Barta's bound for the XXZ model on a triangulated polyhedron with 12 vertices

For 12 spins 1/2, H = Σ (−SᵢˣSⱼˣ − SᵢʸSⱼʸ + 2 SᵢᶻSⱼᶻ) over 30 bonds: the path 1–2–…–12, 1–4, 1–7, 2–4, 2–5, 2–6, 2–7, 3–5, 4–7, 4–8, 5–8, 5–11, 6–10, 6–11, 6–12, 7–10, 8–10, 8–11, 9–11, 10–12. Bound the lowest energy E with total Sᶻ = 0, and the step from E to the lowest energy with Sᶻ = 1.

Bounds are rounded outwards (lower ones down, upper ones up) unless marked “about”, and the stars' minima are rounded down. Errors and the step's range come from the printed bounds.

Every exchange element is −1/2, though the graph has odd loops, so E ≥ min Hψ/ψ for any ψ > 0 on the 924 configurations with 6 spins down. If a counts antiparallel bonds, ψ = 1 has Hψ/ψ = 15 − 1.5a. As a is at most 20 and averages 30×2×6×6/(12×11) = 180/11, −15 ≤ E ≤ −9.545.

Take ψ = tᵃ with t = 1.26. Exchanging an antiparallel bond's spins adds −½t^(the change in a) to the diagonal energy. The worst configuration at each a:
a | configurations | down spins of the worst | Hψ/ψ
20 | 28 | {1,3,6,8,10,11} | −5 − ½(4 + 8t⁻¹ + 4t⁻² + 4t⁻³) ≥ −12.435
19 | 104 | {1,3,5,6,9,10} | −4 − ½(2t + 5 + 6t⁻¹ + 5t⁻² + t⁻³) ≥ −11.966
18 | 172 | {1,3,5,6,10,11} | −3 − ½(4t² + 2t + 4 + 6t⁻¹ + 2t⁻³) ≥ −12.317
17 | 160 | {1,3,6,7,9,10} | −2 − ½(5t² + 5t + 2 + 3t⁻¹ + t⁻² + t⁻³) ≥ −11.875
16 | 170 | {2,3,6,7,9,10} | −1 − ½(8t² + 8t) ≥ −12.391
15 | 144 | {1,3,7,8,9,10} | −½(3t⁴ + 2t³ + 3t² + 2t + 2 + 2t⁻¹ + t⁻³) ≥ −11.467
14 | 76 | {1,2,6,7,9,10} | 1 − ½(4t⁴ + 2t³ + 4t² + 4t) ≥ −11.737
13 | 24 | {1,3,4,5,8,9} | 2 − ½(t⁶ + 2t⁴ + t³ + 4t² + 3t + 1 + t⁻¹) ≥ −9.484
12 | 20 | {1,4,7,8,9,10} | 3 − ½(2t⁶ + 4t⁴ + 4t³ + 2t²) ≥ −11.631
11 | 16 | {1,2,4,5,6,7} | 4 − ½(t⁶ + 5t⁴ + 2t³ + t² + t + t⁻¹) ≥ −8.123
10 | 8 | {1…6} | 5 − ½(3t⁶ + 2t⁴ + 2t² + 2t + t⁻²) ≥ −6.686
8 | 2 | {1…5,7} | 7 − ½(4t⁶ + 4t²) ≥ −4.179
So E ≥ −12.435. Raising t worsens the row a = 16, and lowering it a = 20. Numerically, those values of a hold 7.5% and 16% of the true state's weight.

For comparison, a star of d bonds with Sᶻ = m has its lowest level at −Δ/4 − ½√((d+1)²/4 + (Δ² − 1)m²) if |m| ≤ (d − 1)/2, where Δ = 2 is the zz coupling. Its polarized states, at Δd/4, lie higher. H is half the sum of the stars of 3 and 6 bonds around every site, with the minima −0.5 − ½√(2² + 3×1²) and −0.5 − ½√(3.5² + 3×2.5²), so E ≥ ½(−4×1.823 − 8×3.284) = −16.782.

The eigenvector certifies −11.17306 ≤ E ≤ −11.17305. Barta's and Rayleigh's bounds, each optimized, with parameters counted after symmetry and errors relative to that upper end:
  tᵃ (1 parameter): −12.420 (11%) and −11.090 (0.74%)
  a factor per bond (6 parameters): −11.719 (4.9%) and −11.156 (0.15%)
  + pairs at distance 2 (12 parameters): −11.570 (3.6%) and −11.1664 (0.060%)
  + all pairs (12 parameters): −11.570 (3.6%) and −11.1664 (0.060%)
Rayleigh's best t is about 1.350, and at its unrounded value Barta's bound is about −16.4.

With 5 spins down, such functions give [−11.075, −10.679]. So by them alone the step lies between −11.075 + 11.1664 = 0.0914 and −10.679 + 11.57 = 0.891. That sector's eigenvector certifies [−10.69008, −10.69007], and the two eigenvectors narrow the difference to [0.48297, 0.48299].